H₄³⁺ as an irregular planar cluster: a two-sided bound from Temple's inequality, with the next level bounded by Sturmians

An electron moves around these fixed nuclei, with positions (x, y, z) in bohr:
  1: charge 1 at (0, 0.6, 0)
  2: charge 1 at (−0.8, 0.1, 0)
  3: charge 1 at (−0.2, −0.6, 0)
  4: charge 1 at (1, −0.1, 0)
E is the ground-state energy. In atomic units, without the constant repulsion between the nuclei, H = −∇²/2 + V, where V is the sum over the nuclei of −(charge)/(distance from the nucleus). Write Δ for ∇².
A variational calculation with many Gaussians gives E ≈ −3.2811 (computed). It guides the search, but the proof does not rely on it. The task is to bound E from both sides, without a basis set. Proved bounds are rounded outwards at each step, and the window comes from the printed bounds.

Let E₁ be the next level among states that are even in z, as the lowest one is. On these states (H − E)(H − E₁) ≥ 0, as no level lies between. For a trial state with mean ⟨H⟩ < E₁ and variance σ² = ⟨H²⟩ − ⟨H⟩², that gives
  ⟨H⟩ − σ²/(E₁ − ⟨H⟩) ≤ E ≤ ⟨H⟩ (Temple's inequality).
E₁ may be replaced by a proved lower bound that is still above ⟨H⟩, but not by a variational estimate, which is too high. So first bound E₁ from below.

Let T = (k² − ∇²)/2. By the Birman–Schwinger principle, H has as many levels below −k²/2 as −kT⁻¹V has eigenvalues above k. For one nucleus of charge Z, that operator's eigenvalues are Z/n, and its eigenfunctions are the Sturmians of shell n, which are hydrogen-like orbitals that all have the exponent k. Keep the shells n ≤ N on each nucleus, and raise its other eigenvalues to Z/(N + 1). In the inner product ⟨f|T|g⟩, that gives
  −kT⁻¹V ≤ C + F,
where the number C is the sum of Z/(N + 1) over the nuclei, and F is the sum of Z(1/n − 1/(N + 1)) times the projection on each shell that is kept. F has finite rank, so its eigenvalues are those of a small matrix of the Sturmians' overlaps. These are polynomials times exponentials, such as (1 + kR) exp(−kR) for two 1s Sturmians a distance R apart. If C plus F's second largest eigenvalue on these states is at most k, then E₁ ≥ −k²/2. Here are the smallest such k, rounded up, as shells are added:
  N | size of the matrix | C | k | F's two largest eigenvalues | −k²/2, rounded down
  1 | 4 | 2.000 | 2.48 | 0.830, 0.476 | −3.08
  2 | 16 | 1.333 | 2.1 | 1.475, 0.765 | −2.21
  3 | 40 | 1.000 | 2.04 | 1.819, 1.033 | −2.09
At k = 2.04, the condition was verified in interval arithmetic, which proves E₁ ≥ −2.09.

Terms that are alike share a coefficient, and are written as sums:
  Σ is over all the nuclei
  Σ_C is over nucleus 3
  Σ_D is over nucleus 4
  Σ_K is over the pair (2, 3), 0.92 apart
  Σ_L is over the pair (1, 2), 0.94 apart
  Σ_M is over the pair (1, 3), 1.2 apart
  Σ_N is over the pair (1, 4), 1.2 apart
  Σ_O is over the pair (3, 4), 1.3 apart
  Σ_T is over the triple (1, 2, 3)
  Σ_U is over the triple (1, 3, 4)
Inside a sum, a, b and d are the electron's distances from the first, second and third nucleus. So |∇a| = 1 and Δa = 2/a, and c = ∇a·∇b is the cosine of the angle between the directions to the two nuclei. Also r² = x² + y² + z².

Now take ψ = P, with P a combination of Slater-like functions, so that Hψ = VP − ΔP/2. The variance is the mean square of Hψ/ψ − ⟨H⟩, the deviation of the local energy. The tables of regions show where that is large, but do not steer the search. Each round scans a fixed list of functions, with exponents and constants sized from the variational calculation, skipping any that are nearly combinations of those in use. Of the candidates that do not raise ⟨H⟩ too far, it keeps the one that gives the least σ². The others shown are sampled afterwards, favouring a low σ² or ⟨H⟩ but leaving out near-ties with the one kept. These rounds are only computed, and the last state is then treated rigorously.

Using the computed E, draw an exponent at random near 0.9√(−2E), and round it. Start with equal orbitals on all the nuclei, P = Σ(exp(−2.4a)).
Then ⟨H⟩ ≈ −3.09 and σ² ≈ 4.0. Temple's correction is about 4.0/1.0 ≈ 4.0.

Round 1. The variance comes from these regions:
  region | probability | share of σ² | mean deviation there
  within 0.3 of nucleus 1 | 4% | 19% | 2.5
  within 0.3 of nucleus 2 | 4% | 19% | 2.4
  within 0.3 of nucleus 3 | 4% | 20% | 2.6
  within 0.3 of nucleus 4 | 3% | 28% | 4
  elsewhere | 85% | 14% | −0.5
Some of the candidates have these Laplacians:
  f = Σ_N((a + b)² exp(−1.2a − 1.2b)), Δf = Σ_N((4(a + b)/a − 2.4(a + b)²/a + 4(a + b)/b − 2.4(a + b)²/b + 4(1 + c) − 9.6(1 + c)(a + b) + 2.88(1 + c)(a + b)²) exp(−1.2a − 1.2b)).
  f = Σ_K(a² exp(−2.4b)), Δf = Σ_K((6 − 4.8a²/b + 5.76a² − 9.6ac) exp(−2.4b)).
  f = Σ_M(exp(−1.2a − 1.2b)), Δf = Σ_M((−2.4/a − 2.4/b + 2.88(1 + c)) exp(−1.2a − 1.2b)).
  f = Σ_N(a exp(−2.4b)), Δf = Σ_N((2/a − 4.8a/b + 5.76a − 4.8c) exp(−2.4b)).
  f = Σ_K((a − b)² exp(−1.2a − 1.2b)), Δf = Σ_K((4(a − b)/a − 2.4(a − b)²/a − 4(a − b)/b − 2.4(a − b)²/b + 4(1 − c) + 2.88(1 + c)(a − b)²) exp(−1.2a − 1.2b)).
With the coefficients that minimize σ² for each of the 90 candidates, the results include:
  function | its coefficient | ⟨H⟩ | σ²
  Σ_N((a + b)² exp(−1.2a − 1.2b)) | 1.6 | −2.940 | 0.739
  Σ_K(a² exp(−2.4b)) | 0.93 | −2.975 | 3.48
  Σ_M(exp(−1.2a − 1.2b)) | 14 | −3.213 | 0.653
  Σ_N(a exp(−2.4b)) | −0.36 | −3.125 | 3.78
  Σ_T(exp(−0.8a − 0.8b − 0.8d)) | 20 | −3.215 | 0.233
  Σ_K((a − b)² exp(−1.2a − 1.2b)) | −1.4 | −3.112 | 2.82
Keep Σ_T(exp(−0.8a − 0.8b − 0.8d)). Rounded, P = Σ(exp(−2.4a)) + 20 Σ_T(exp(−0.8a − 0.8b − 0.8d)).
Then ⟨H⟩ ≈ −3.21 and σ² ≈ 0.23. Temple's correction is about 0.23/1.1 ≈ 0.21.

Round 2. The variance comes from these regions:
  region | probability | share of σ² | mean deviation there
  within 0.3 of nucleus 1 | 3% | 4% | 0.2
  within 0.3 of nucleus 2 | 5% | 8% | 0.5
  within 0.3 of nucleus 3 | 3% | 4% | 0.3
  within 0.3 of nucleus 4 | under 0.5% | 4% | −0.2
  elsewhere | 89% | 80% | −0.04
Some of the candidates have these Laplacians:
  f = Σ_O(exp(−2.4a)/(2 + b)), Δf = Σ_O((−4.8/(a(2 + b)) + 5.76/(2 + b) − 2/(b(2 + b)²) + 4.8c/(2 + b)² + 2/(2 + b)³) exp(−2.4a)).
  f = Σ_L(exp(−1.2a − 2.4b)), Δf = Σ_L((−2.4/a − 4.8/b + 1.44(5 + 4c)) exp(−1.2a − 2.4b)).
  f = Σ_O((a + b) exp(−1.2a − 1.2b)), Δf = Σ_O((2/a − 2.4(a + b)/a + 2/b − 2.4(a + b)/b − 4.8(1 + c) + 2.88(1 + c)(a + b)) exp(−1.2a − 1.2b)).
  f = Σ_C(a² exp(−2.4a)), Δf = Σ_C((6 − 14.4a + 5.76a²) exp(−2.4a)).
  f = Σ_N(exp(−1.2a − 1.2b)), Δf = Σ_N((−2.4/a − 2.4/b + 2.88(1 + c)) exp(−1.2a − 1.2b)).
With the coefficients that minimize σ² for each of the 89 candidates, the results include:
  function | its coefficient | ⟨H⟩ | σ²
  Σ_O(exp(−2.4a)/(2 + b)) | no gain (meaning under about 1%)
  Σ_L(exp(−1.2a − 2.4b)) | −1.7 | −3.228 | 0.209
  Σ_O((a + b) exp(−1.2a − 1.2b)) | 3.9 | −3.259 | 0.0858
  Σ_C(a² exp(−2.4a)) | 2.3 | −3.236 | 0.169
  Σ_K((a − b)² exp(−1.2a − 1.2b)) | no gain
  Σ_N(exp(−1.2a − 1.2b)) | 8.1 | −3.257 | 0.126
Keep Σ_O((a + b) exp(−1.2a − 1.2b)). Rounded, P = Σ(exp(−2.4a)) + 13 Σ_T(exp(−0.8a − 0.8b − 0.8d)) + 4 Σ_O((a + b) exp(−1.2a − 1.2b)).
Then ⟨H⟩ ≈ −3.258 and σ² ≈ 0.086. Temple's correction is about 0.086/1.2 ≈ 0.072.

Round 3. The variance comes from these regions:
  region | probability | share of σ² | mean deviation there
  within 0.3 of nucleus 1 | 2% | 4% | −0.21
  within 0.3 of nucleus 2 | 3% | 3% | 0.16
  within 0.3 of nucleus 3 | 3% | 2% | 0.03
  within 0.3 of nucleus 4 | 1% | 4% | within ±0.05
  in between | 90% | 86% | within ±0.005
  over 2 from every nucleus | 1% | 1% | 0.35
Some of the candidates have these Laplacians:
  f = Σ_L((b − a) exp(−2.4b)), Δf = Σ_L((−2/a + 2/b − 9.6 + 4.8a/b − 5.76a + 5.76b + 4.8c) exp(−2.4b)).
  f = x exp(−4√(0.5 + r²)), Δf = (16r²x/(0.5 + r²) + 4r²x/((0.5 + r²)√(0.5 + r²)) − 20x/√(0.5 + r²)) exp(−4√(0.5 + r²)).
  f = Σ_K(exp(−2.4b)/(1 + a)), Δf = Σ_K((−4.8/(b(1 + a)) + 5.76/(1 + a) − 2/(a(1 + a)²) + 4.8c/(1 + a)² + 2/(1 + a)³) exp(−2.4b)).
  f = x exp(−2.4√(0.5 + r²))/(0.5 + r²), Δf = (−12x/((0.5 + r²)√(0.5 + r²)) − 10x/(0.5 + r²)² + 5.76r²x/(0.5 + r²)² + 12r²x/((0.5 + r²)²√(0.5 + r²)) + 8r²x/(0.5 + r²)³) exp(−2.4√(0.5 + r²)).
  f = Σ_D(a exp(−2.4a)), Δf = Σ_D((2/a − 9.6 + 5.76a) exp(−2.4a)).
With the coefficients that minimize σ² for each of the 88 candidates, the results include:
  function | its coefficient | ⟨H⟩ | σ²
  Σ_L((b − a) exp(−2.4b)) | no gain
  x exp(−4√(0.5 + r²)) | 26 | −3.271 | 0.0443
  Σ_K(exp(−2.4b)/(1 + a)) | no gain
  x exp(−2.4√(0.5 + r²))/(0.5 + r²) | 4.0 | −3.270 | 0.0498
  Σ_D(a exp(−2.4a)) | no gain
Keep x exp(−4√(0.5 + r²)). Rounded, P = Σ(exp(−2.4a)) + 16 Σ_T(exp(−0.8a − 0.8b − 0.8d)) + 3 Σ_O((a + b) exp(−1.2a − 1.2b)) + 26x exp(−4√(0.5 + r²)).
Then ⟨H⟩ ≈ −3.272 and σ² ≈ 0.045. Temple's correction is about 0.045/1.2 ≈ 0.038.

Round 4. The variance comes from these regions:
  region | probability | share of σ² | mean deviation there
  within 0.3 of nucleus 1 | 3% | 6% | −0.08
  within 0.3 of nucleus 2 | 3% | 16% | 0.33
  within 0.3 of nucleus 3 | 3% | 6% | 0.05
  within 0.3 of nucleus 4 | 1% | 6% | −0.2
  in between | 90% | 65% | −0.01
  over 2 from every nucleus | under 0.5% | 1% | 0.26
Some of the candidates have these Laplacians:
  f = x² exp(−2.4√(2 + r²))/(2 + r²), Δf = (2/(2 + r²) − 16.8x²/((2 + r²)√(2 + r²)) − 14x²/(2 + r²)² + 5.76r²x²/(2 + r²)² + 12r²x²/((2 + r²)²√(2 + r²)) + 8r²x²/(2 + r²)³) exp(−2.4√(2 + r²)).
  f = Σ_L((a + b) exp(−1.2a − 1.2b)), Δf = Σ_L((2/a − 2.4(a + b)/a + 2/b − 2.4(a + b)/b − 4.8(1 + c) + 2.88(1 + c)(a + b)) exp(−1.2a − 1.2b)).
  f = y exp(−4√(2 + r²)), Δf = (16r²y/(2 + r²) + 4r²y/((2 + r²)√(2 + r²)) − 20y/√(2 + r²)) exp(−4√(2 + r²)).
With the coefficients that minimize σ² for each of the 87 candidates, the results include:
  function | its coefficient | ⟨H⟩ | σ²
  x² exp(−2.4√(2 + r²))/(2 + r²) | no gain
  Σ_L((a + b) exp(−1.2a − 1.2b)) | 1.5 | −3.2751 | 0.0274
  Σ_N(exp(−1.2a − 1.2b)) | 2.7 | −3.2739 | 0.0327
  y exp(−4√(2 + r²)) | 85 | −3.2731 | 0.0420
Keep Σ_L((a + b) exp(−1.2a − 1.2b)). Rounded, P = Σ(exp(−2.4a)) + 14 Σ_T(exp(−0.8a − 0.8b − 0.8d)) + 2 Σ_O((a + b) exp(−1.2a − 1.2b)) + 22x exp(−4√(0.5 + r²)) + 1.5 Σ_L((a + b) exp(−1.2a − 1.2b)).
Then ⟨H⟩ ≈ −3.275 and σ² ≈ 0.028. Temple's correction is about 0.028/1.2 ≈ 0.023.

Round 5. The variance comes from these regions:
  region | probability | share of σ² | mean deviation there
  within 0.3 of nucleus 1 | 3% | 5% | −0.16
  within 0.3 of nucleus 2 | 3% | 7% | 0.19
  within 0.3 of nucleus 3 | 3% | 7% | −0.06
  within 0.3 of nucleus 4 | 1% | 10% | −0.2
  in between | 90% | 69% | within ±0.005
  over 2 from every nucleus | under 0.5% | 2% | 0.30
Some of the candidates have these Laplacians:
  f = Σ_D(exp(−2.4a)/(2 + a)), Δf = Σ_D((−4.8/(a(2 + a)) + 5.76/(2 + a) − 2/(a(2 + a)²) + 4.8/(2 + a)² + 2/(2 + a)³) exp(−2.4a)).
  f = Σ_N(a² exp(−2.4b)), Δf = Σ_N((6 − 4.8a²/b + 5.76a² − 9.6ac) exp(−2.4b)).
  f = r² exp(−2.4√(2 + r²)), Δf = (6 + 5.76r⁴/(2 + r²) + 2.4r⁴/((2 + r²)√(2 + r²)) − 16.8r²/√(2 + r²)) exp(−2.4√(2 + r²)).
With the coefficients that minimize σ² for each of the 86 candidates, the results include:
  function | its coefficient | ⟨H⟩ | σ²
  Σ_M(exp(−1.2a − 1.2b)) | 1.2 | −3.2761 | 0.0251
  Σ_D(exp(−2.4a)/(2 + a)) | no gain
  Σ_N(exp(−1.2a − 1.2b)) | 2.0 | −3.2773 | 0.0202
  Σ_T(abd exp(−0.8a − 0.8b − 0.8d)) | −0.76 | −3.2768 | 0.0222
  Σ_N(a² exp(−2.4b)) | −0.18 | −3.2755 | 0.0218
  r² exp(−2.4√(2 + r²)) | −4.3 | −3.2774 | 0.0213
Keep Σ_N(exp(−1.2a − 1.2b)). Rounded, P = Σ(exp(−2.4a)) + 14 Σ_T(exp(−0.8a − 0.8b − 0.8d)) + 2 Σ_O((a + b) exp(−1.2a − 1.2b)) + 20x exp(−4√(0.5 + r²)) + 1.4 Σ_L((a + b) exp(−1.2a − 1.2b)) + 2 Σ_N(exp(−1.2a − 1.2b)).
Then ⟨H⟩ ≈ −3.277 and σ² ≈ 0.021. Temple's correction is about 0.021/1.2 ≈ 0.018.

Round 6. The variance comes from these regions:
  region | probability | share of σ² | mean deviation there
  within 0.3 of nucleus 1 | 3% | 3% | −0.03
  within 0.3 of nucleus 2 | 3% | 4% | 0.10
  within 0.3 of nucleus 3 | 3% | 10% | −0.17
  within 0.3 of nucleus 4 | 1% | 13% | 0.1
  in between | 90% | 68% | within ±0.005
  over 2 from every nucleus | under 0.5% | 2% | 0.28
Some of the candidates have these Laplacians:
  f = Σ_K(exp(−2a − 2b)), Δf = Σ_K((−4/a − 4/b + 8 + 8c) exp(−2a − 2b)).
  f = Σ_N((b² − a²) exp(−4b)), Δf = Σ_N((8a²/b − 24b − 16a² + 16ac + 16b²) exp(−4b)).
  f = Σ_C(exp(−2.4a)/(2 + a)), Δf = Σ_C((−4.8/(a(2 + a)) + 5.76/(2 + a) − 2/(a(2 + a)²) + 4.8/(2 + a)² + 2/(2 + a)³) exp(−2.4a)).
  f = y² exp(−4√(0.5 + r²)), Δf = (2 + 16r²y²/(0.5 + r²) + 4r²y²/((0.5 + r²)√(0.5 + r²)) − 28y²/√(0.5 + r²)) exp(−4√(0.5 + r²)).
With the coefficients that minimize σ² for each of the 85 candidates, the results include:
  function | its coefficient | ⟨H⟩ | σ²
  Σ_K(exp(−2a − 2b)) | −0.58 | −3.2774 | 0.0196
  Σ_U(abd exp(−0.8a − 0.8b − 0.8d)) | −0.79 | −3.2788 | 0.0159
  Σ_N((b² − a²) exp(−4b)) | 0.10 | −3.2772 | 0.0176
  Σ_C(exp(−2.4a)/(2 + a)) | 0.29 | −3.2777 | 0.0192
  Σ_T(abd exp(−0.8a − 0.8b − 0.8d)) | −0.79 | −3.2785 | 0.0155
  y² exp(−4√(0.5 + r²)) | 15 | −3.2787 | 0.0149
Keep y² exp(−4√(0.5 + r²)). Rounded, P = Σ(exp(−2.4a)) + 16 Σ_T(exp(−0.8a − 0.8b − 0.8d)) + 2 Σ_O((a + b) exp(−1.2a − 1.2b)) + 20x exp(−4√(0.5 + r²)) + 1.3 Σ_L((a + b) exp(−1.2a − 1.2b)) + 2.2 Σ_N(exp(−1.2a − 1.2b)) + 15y² exp(−4√(0.5 + r²)).
Then ⟨H⟩ ≈ −3.279 and σ² ≈ 0.015. Temple's correction is about 0.015/1.2 ≈ 0.013.
One more round still finds a gain, but only six rounds were planned, so stop here.

For the last state kept, integration with interval arithmetic on boxes, with separate bounds at the nuclei and far away, gives −3.2792 ≤ ⟨H⟩ ≤ −3.2781 and σ² ≤ 0.0154. Temple's correction is at most 0.0154/1.18 ≤ 0.0131, which proves −3.2923 ≤ E ≤ −3.2781, a window of 0.014.